Weighted clusters for the spin-1/2 J–Q model on a bond-depleted triangular lattice, J = (1, 1, 0.8), Q = 2

Spins 1/2 sit on an infinite triangular lattice with 1/3 of its bonds removed. Its 2D cell has four sites (A1, A2, B1, B2), and B1(1,0) is B1 shifted by (1,0) cells. Each cell's eight bonds form three symmetry classes:
class 1, J₁ = 1: A1–B2, A2–B1 (making dimers)
class 2, J₂ = 1: A1–B1, A1–B1(1,0), A2–B2, A2–B2(−1,0) (making chains)
class 3, J₃ = 0.8: A1–A2(0,−1), A1–A2(1,−1) (making chains)
H = Σ J Sᵢ·Sⱼ − Q Σ R counts each bond once, with Q = 2 and ħ = 1. Each cell has a term R on the rings A1–A2(0,−1)–B2(0,−1)–A2(1,−1) and A1–A2(1,−1)–A1(1,0)–B1(1,0). On a ring 1–2–3–4, R = Π₁₂Π₃₄ + Π₁₄Π₂₃, with the singlet projector Πᵢⱼ = 1/4 − Sᵢ·Sⱼ. Bound the ground-state energy per site, e.

Bounds are rounded outwards (lower ones down, upper ones up). Unless stated otherwise, gaps and percentages come from the printed numbers.

Let c₁, c₂, c₃ be the means of ⟨S·S⟩ over each class and r that of ⟨R⟩ over the rings. Then e = 0.5 c₁ + c₂ + 0.4 c₃ − r. One bond has S·S = −3/4, 1/4 at total spin 0, 1, with levels −0.75, 0.25 in classes 1 and 2; −0.6, 0.2 in class 3. R lies between 0 and 3/2. Term by term, e ≥ −(3/2) × 0.75 − (1/2) × 0.6 − (1/2) × 3 = −2.9250.

Any state bounds e from above. These repeat a unit along the given cell vectors, perhaps with commuting or disjoint gates on top, so that interval arithmetic can evaluate them on the infinite lattice.
optimized unit | repeated by | e ≤
eight unentangled spins | (1,0) (0,2) | −0.975 + 10⁻⁶
two 12-site clusters | (3,0) (1,2) | −1.3229
two 12-site clusters joined by six 4-site gates | (3,0) (1,2) | −1.4021

For Anderson's cluster bound, spread one cell's total couplings, 2 for c₁, 4 for c₂, 1.6 for c₃ and −4 for r, over the matching terms in a cluster, to make an operator W. Averaged over its symmetry copies, ⟨W⟩ = 4e in the ground state, so e ≥ λ/4 for its lowest eigenvalue λ. The weights can be tuned, and other terms added with weights that cancel over equivalent places, since neither changes that average. These are six of 47 clusters tried with tuned weights, each the best trade-off of bound and simplicity in its size range, except V, picked as a weaker contrast:
I, A1 with its five neighbours and one further site: A1, B2, A2(0,−1), A2(1,−1), B2(0,−1), B1, B1(1,0)
II, A1 with its five neighbours and three further sites: A1, B2, A2(0,−1), A2(1,−1), B2(0,−1), B1, B1(1,0), A1(1,0), A1(−1,0)
III, A1 with its five neighbours and five further sites: A1, B2, A2(0,−1), A2(1,−1), B2(0,−1), B1, B1(1,0), A1(1,0), A1(−1,0), B2(1,−1), B2(−1,−1)
IV, A1 with its five neighbours and seven further sites: A1, B2, A2(0,−1), A2(1,−1), B2(0,−1), B1, B1(1,0), A1(1,0), A1(−1,0), B1(0,−1), B1(1,−1), B2(1,−1), B2(−1,−1)
V, a class-1 bond with its six neighbours and five further sites: A1, B2, A2(0,−1), A2(1,−1), B2(0,−1), B1, B1(1,0), A2, A2(1,0), A1(1,0), A1(−1,0), A1(1,1), A1(−1,1)
VI, A1 with its five neighbours and eight further sites: A1, B2, A2(0,−1), A2(1,−1), B2(0,−1), A1(0,−1), B1, B1(1,0), B1(0,−1), B1(1,−1), A1(1,0), A1(−1,0), B2(1,−1), B2(−1,−1)

The table has certified lower bounds on e, with the number of free weights in brackets. The gap is from a row's best bound to the best trial state's energy, relative to 1.2771, that state's depth below the infinite-temperature energy −0.125.
cluster | sites | bonds by class | equal weights | tuned weights | added pair terms | added four-site terms | gap | seconds
I | 7 | 1+4+2 | −2.0171 | −1.5603 (1) | −1.5597 (2) | none free | 12% | <0.1
II | 9 | 1+6+4 | −1.7981 | −1.5049 (4) | −1.4953 (7) | −1.4943 (25) | 7.2% | 0.6
III | 11 | 1+8+4 | −1.7221 | −1.4957 (5) | −1.4883 (13) | −1.4825 (109) | 6.3% | 21
IV | 13 | 3+8+4 | −1.6917 | −1.4860 (6) | −1.4638 (22) | not run | 4.8% | 3
V | 13 | 3+8+6 | −1.8028 | −1.5023 (7) | −1.4872 (19) | not run | 6.7% | 4
VI | 14 | 4+10+4 | −1.7143 | −1.4859 (8) | −1.4624 (25) | not run | 4.7% | 4
On VI, tuned weights close 73% of the gap from −1.7143 and added pair terms 7.5%. The 11 sites of III beat the 13 of V by 0.0047.

Number the sites of IV from 1 to 13. Each row's terms share its weight evenly.
for | terms | equal weight | mean in a ground state of that W | tuned weight
c₁ | 1–2 | 2/3 | −0.156 | 1.2
c₁ | 3–10, 4–11 | 4/3 | −0.168 | 0.8
c₂ | 1–6, 1–7 | 1 | −0.193 | 3.4
c₂ | 3–5, 4–5 | 1 | −0.453 | 0.2
c₂ | 3–13, 4–12 | 1 | −0.143 | 2
c₂ | 6–9, 7–8 | 1 | −0.687 | −1.6
c₃ | 1–3, 1–4 | 0.8 | −0.435 | 2.2
c₃ | 3–9, 4–8 | 0.8 | −0.216 | −0.6
r | 1–3–5–4 | −4/3 | 1.243 | −1.2
r | 1–4–8–7, 9–3–1–6 | −8/3 | 1.044 | −2.8
Equal weights let c₂ be −0.687 on 6–9 but −0.143 on the equivalent 3–13. Tuning gives these two terms the weights −0.80 and 1.0, and both means become −0.366 in a mixture of the tuned W's lowest states. For total Sᶻ = 1/2, 3/2, 5/2, 7/2, 9/2, W's lowest levels are −5.9447, −5.9447, −5.7988, −5.5258, −4.3284, and no other sector goes below the least of them. With these rounded weights, interval Cholesky factorization proves W ≥ −5.9448, so e ≥ −1.4862. The table's −1.4860 comes from a separate certificate, with the weights tuned to seven decimals.

That optimum still tells apart operators that the lattice makes equivalent. Added terms equalize the sets (a), (b) and (c) in turn, each the best of up to four tried, using six of the 16 further free weights.
set | added terms | mean just before its turn | weight
(a) | S·S on 1–10, 1–11 | 0.153 | −1.13
(a) | S·S on 2–3, 2–4 | 0.208 | 0.76
(a) | S·S on 8–11, 9–10 | 0.230 | 0.37
(b) | S·S on 1–5 | 0.196 | −1.3
(b) | S·S on 3–6, 4–7 | 0.218 | 1.28
(b) | S·S on 8–12, 9–13 | 0.227 | 0.02
(c) | S·S on 1–12, 1–13 | 0.177 | −0.94
(c) | S·S on 3–7, 4–6 | 0.195 | 0.76
(c) | S·S on 5–8, 5–9 | 0.200 | 0.18
The ten earlier weights are now 1.49, 0.51, 4.98, −0.5, 1.09, −1.57, 2.96, −1.36, −0.99, −3.01. With this rounding, W ≥ −5.8795, so e ≥ −1.4699, a gain of 0.0163. With unrounded weights, the three steps bring 68%, 19% and 13% of the gain. The table's −1.4638 comes from a separate certificate, with all 22 free weights tuned to seven decimals.

The best lower bound is the table's entry for VI with added pair terms, whose certificate isn't printed. So −1.4624 ≤ e ≤ −1.4021, which is 0.4271 to 0.4874 below the unentangled state's −0.975. Diagonalizing 16 sites with periods (2,0) (0,2) gives an uncertified −1.4848, which the lower bound rules out for the infinite lattice.
uncertified mean | optimum of cluster VI | best trial state | difference × coefficient in e
c₁ | −0.2218 | −0.1578 | 0.0320
c₂ | −0.3585 | −0.3492 | 0.0093
c₃ | −0.3298 | −0.3311 | −0.0005
r | 0.8611 | 0.8415 | 0.0196
The last column adds up to 0.0604, which differs from cluster VI's gap of 0.0603 owing to rounding.

Retuning cluster IV, without added terms, at other values of Q gives these bounds, beside its uncertified means:
Q | e ≥ | c₁ | c₂ | c₃ | r
0.5 | −0.8558 | −0.34 | −0.38 | −0.29 | 0.77
1 | −1.0568 | −0.28 | −0.38 | −0.31 | 0.83
1.5 | −1.2686 | −0.24 | −0.37 | −0.33 | 0.86
2.5 | −1.7067 | −0.20 | −0.36 | −0.34 | 0.89
3 | −1.9294 | −0.19 | −0.36 | −0.34 | 0.89
4 | −2.3787 | −0.17 | −0.35 | −0.34 | 0.90
Used as a trial state at another Q, the original ground state has energy e + (−0.5 r)(Q − 2), which can't be below that row's bound. Since e ≤ −1.4021, Q = 4 gives r ≤ (−2.3787 + 1.4021)/(−1) ≤ 0.977 and Q = 0.5 gives r ≥ (−0.8558 + 1.4021)/0.75 ≥ 0.728.